Metropolis dynamics of the Lifson–Roig helix–coil model

Each residue of an infinite chain is coil (c) or helical (h). A configuration's weight has a factor 2 for each h between two h's and 1/3 for each h that is next to a c. Each site flips at the rate min(1, new weight/old weight). Bound the generator's gap Δ in equilibrium.

All bounds are rounded outwards (lower ones down, upper ones up), and the certificate's g − Σa is rounded down. The percentage width comes from the printed bounds.

Minus the generator is H = Σhᵢ, where hᵢ flips site i (the dot), and is a projector times the sum g of its two rates:
context | c → h | h → c | g
cc·cc cc·ch cc·hc ch·cc ch·ch hc·cc hc·ch hc·hc | 1/3 | 1 | 4/3
cc·hh ch·hc hc·hh hh·cc hh·ch | 1 | 1/2 | 3/2
ch·hh hh·hc | 1 | 1/12 | 13/12
hh·hh | 1 | 1/72 | 73/72

Path coupling gives Δ ≥ κ if a one-site difference between two copies always heals faster, by κ, than it spreads. It spreads to a neighbour at the difference of that neighbour's two flip rates. The worst contexts, one for each net rate:
context | healing rate | spreading rates at offsets −2,−1,1,2 | net
cchh·hhhh | 73/72 | 1/2, 11/12, 35/72, 5/72 | −23/24
ccch·hhhc | 13/12 | 2/3, 1/2, 35/72, 5/12 | −71/72
cchh·hhhc | 73/72 | 1/2, 11/12, 35/72, 5/12 | −47/36
ccch·hhcc | 13/12 | 2/3, 1/2, 11/12, 1/2 | −3/2
cchh·hhcc | 73/72 | 1/2, 11/12, 11/12, 1/2 | −131/72
So it fails.

On 2 free sites (in parentheses) between fixed ones, the slowest blocks of H are
cc(cc,ch,hc,hh)hc (and 3 more with this spectrum): [[4,−2,−2,0], [−6,12,0,−6], [−6,0,12,−6], [0,−3,−3,6]]/6, characteristic polynomial x(x − 2)(3x² − 11x + 7), eigenvalues 0, (11 − √37)/6, 2, (11 + √37)/6
ch(cc,ch,hc,hh)hc: [[8,−4,−4,0], [−12,24,0,−12], [−12,0,24,−12], [0,−1,−1,2]]/12, characteristic polynomial x(x − 2)(18x² − 51x + 17), eigenvalues 0, (17 − 3√17)/12, 2, (17 + 3√17)/12
ch(cc,ch,hc,hh)hh (and 1 more with this spectrum): [[96,−72,−24,0], [−36,108,0,−72], [−72,0,144,−72], [0,−6,−1,7]]/72, characteristic polynomial x(432x³ − 2130x² + 3113x − 1230), eigenvalues 0, 0.637, 1.78, 2.52
hh(cc,ch,hc,hh)hh: [[144,−72,−72,0], [−36,108,0,−72], [−36,0,108,−72], [0,−1,−1,2]]/72, characteristic polynomial x(2x − 3)(72x² − 254x + 149), eigenvalues 0, 0.743, 3/2, 2.78

On 3 free sites, the slowest blocks of H are
cc(ccc,cch,chc,chh,hcc,hch,hhc,hhh)hc (and 3 more with this spectrum): [[12,−4,−4,0,−4,0,0,0], [−12,28,0,−12,0,−4,0,0], [−12,0,28,−12,0,0,−4,0], [0,−6,−6,24,0,0,0,−12], [−12,0,0,0,20,−4,−4,0], [0,−12,0,0,−12,36,0,−12], [0,0,−12,0,−12,0,36,−12], [0,0,0,−6,0,−1,−1,8]]/12, characteristic polynomial x(x − 2)(3x − 10)(54x⁵ − 576x⁴ + 2262x³ − 4019x² + 3139x − 798), eigenvalues 0, 0.474, 1.44, 1.86, 2, …
ch(ccc,cch,chc,chh,hcc,hch,hhc,hhh)hc: [[72,−24,−24,0,−24,0,0,0], [−72,168,0,−72,0,−24,0,0], [−72,0,216,−72,0,0,−72,0], [0,−36,−36,144,0,0,0,−72], [−72,0,0,0,168,−24,−72,0], [0,−72,0,0,−72,216,0,−72], [0,0,−36,0,−36,0,144,−72], [0,0,0,−6,0,−1,−6,13]]/72, eigenvalues 0, 0.356, (13 − √19)/6, 1.56, 2.13, …

A short certificate, checked exactly, is M = 0.5{h₁,h₂} + 0.5{h₂,h₃} + {h₁,h₃} + ΣᵢΣ_P aᵢ(P) g(P) Pᵢ ≥ 0, where h = Σg(P) P, with one projector P for each context:
context | g | a₁, a₂, a₃ | g − Σa
cc·cc | 4/3 | 0.35, 0.6, 0.3 | 0.0833
cc·ch, hc·cc | 4/3 | 0.1, 1.05, 0.1 | 0.0833
cc·hc | 4/3 | 0.6, 0.24, 0.41 | 0.0833
cc·hh | 3/2 | 0.66, 0.51, 0.25 | 0.08
ch·cc | 4/3 | 0.45, 0.25, 0.55 | 0.0833
ch·ch | 4/3 | 0.2, 0.25, 0.8 | 0.0833
ch·hc | 3/2 | 0.73, −0.03, 0.72 | 0.08
ch·hh | 13/12 | 0.55, 0.25, 0.2 | 0.0833
hc·ch | 4/3 | 0.15, 1, 0.1 | 0.0833
hc·hc | 4/3 | 0.75, 0.24, 0.26 | 0.0833
hc·hh | 3/2 | 0.66, 0.5, 0.26 | 0.08
hh·cc | 3/2 | 0.25, 0.5, 0.67 | 0.08
hh·ch | 3/2 | 0.3, 0.48, 0.64 | 0.08
hh·hc | 13/12 | 0.22, 0.25, 0.53 | 0.0833
hh·hh | 73/72 | 0.4, 0.1, 0.43 | 0.0838
The anticommutators have total weight 1 at each distance up to 2, as in H², and farther terms commute and have products ≥ 0. So the translates of M add up to at most H² − 0.08H, and Δ ≥ 0.08.

The transfer matrix on cc, ch, hc, hh is [[3,3,0,0], [0,0,1,1], [3,3,0,0], [0,0,1,6]]/3. From x(9x³ − 27x² + 15x + 5) = 0 its top eigenvalue is 2.060, with left vector (1, 1, 1.060, 5.551) and right (1, 1.060, 1, 5.551). Unrounded, these give P(ccc) = 0.0143, P(cch) = 0.0152, P(chc) = 0.00477, P(chh) = 0.0265, P(hcc) = 0.0152, P(hch) = 0.0161, P(hhc) = 0.0265, P(hhh) = 0.882, which add up to 1 before rounding.

Upper bounds. A test function Σₓe^(ikx)uₓ gives Δ ≤ f/S, its Dirichlet form over its variance, per site. Below, [w] is 1 where the string w occurs and 0 elsewhere. For u = [hh] at k = 0, f sums probability × rate × |change|² over one direction of each move that contributes: c(h→c)hc 0.000772 × 1 × 1; c(h→c)hh 0.0257 × 1/2 × 1; ch(h→c)c 0.000772 × 1 × 1; ch(h→c)hc 0.000749 × 1/2 × 4; ch(h→c)hh 0.0249 × 1/12 × 4; hh(h→c)c 0.0257 × 1/2 × 1; hh(h→c)hc 0.0249 × 1/12 × 4; hh(h→c)hh 0.831 × 1/72 × 4. S is the Fourier sum of the covariances at all distances, and both come from unrounded values. The best few distinct bounds from each length of string, with k the best multiple of π/2 or π/3 for each u:
u | mean | covariance at distance 0, 1, … | k | S | f | Δ ≤
[c] | 0.0607 | 0.0570, 0.0258, 0.0154 | 0 | 0.1795 | 0.04808 | 0.268
[cc] | 0.0295 | 0.0286, 0.0134, 0.00608 | 0 | 0.0843 | 0.0463 | 0.550
[hh] | 0.908 | 0.0835, 0.0570, 0.0313 | 0 | 0.343 | 0.0915 | 0.267
[chh] | 0.0265 | 0.0258, −0.000701, −0.000701 | 0 | 0.021263 | 0.013458 | 0.633
[hhh] | 0.882 | 0.104, 0.0787, 0.0537 | 0 | 0.5064 | 0.1466 | 0.290
[hhhh] | 0.856 | 0.123, 0.0984, 0.0742, 0.0507 | 0 | 0.699 | 0.221 | 0.317
Optimizing u on 3, 4, 5, 7, 9 sites (4, 8, 16, 64, 256 parameters, 0.6 s) gives Δ ≤ 0.256, 0.253, 0.251, 0.250, 0.249 at k = 0.

Lower bounds. Let εₘ be the least nonzero level of m consecutive terms with the worst fixed boundary. Terms more than 2 apart commute, so their products are ≥ 0, and ‖h‖ ≤ 3/2. Squaring the block and adding its translates, as Knabe did, then gives Δ ≥ (mεₘ − 2² × 3/2)/(m − 2), which no length below makes positive. More flexibly, a semidefinite program makes Σᵢⱼhᵢhⱼ/(m − |i − j|) − γΣhᵢ/m + Y⊗1 − 1⊗Y ≥ 0 on the block, where Y acts on the excited states of m − 1 terms, within each class of strings that they connect. Over all translates Y cancels and only distant products are missing, so H² ≥ γH and Δ ≥ γ.
m | largest matrix | εₘ ≥ | that boundary | unknowns in Y | γ | seconds
3 | 8 | 0.3555 | ch…hc | 96 | 0.105 | 0.08
4 | 16 | 0.3053 | ch…hc | 448 | 0.140 | 0.2
5 | 32 | 0.2822 | ch…hc | 1920 | 0.182 | 2
6 | 64 | 0.2676 | cc…hc | 7936 | 0.210 | 76
7 | 128 | 0.2523 | cc…hc | – | not run | 0.1
8 | 256 | 0.2357 | cc…cc | – | not run | 0.6

What mattered at m = 5. Each version of that inequality is limited by a worst block state (uncertified), whose products at distance 0, 1, … add up to about the best γ, in units of its energy. With Y = 0 it has 14, 22, 28, 22, 14% of its energy on successive terms (averaged over degenerate states), whereas Y forces equal shares.
version | % of its energy in the leading contexts | products by distance | γ
Y = 0 | cc·hh: 13, hh·cc: 13, ch·hh: 13, hh·hc: 13, the rest: 48 | 1.333, −0.961, −0.445, 0.007, 0.003 | none
no products beyond distance 2 | cc·hh: 16, hh·cc: 16, ch·hh: 10, hh·hc: 10, the rest: 48 | 1.349, −0.823, −0.410 | 0.116
full | cc·hh: 16, hh·cc: 16, hh·hh: 16, ch·hh: 10, the rest: 42 | 1.322, −0.843, −0.322, 0.011, 0.014 | 0.182

So 0.210 ≤ Δ ≤ 0.249, a width of 16% of the upper bound.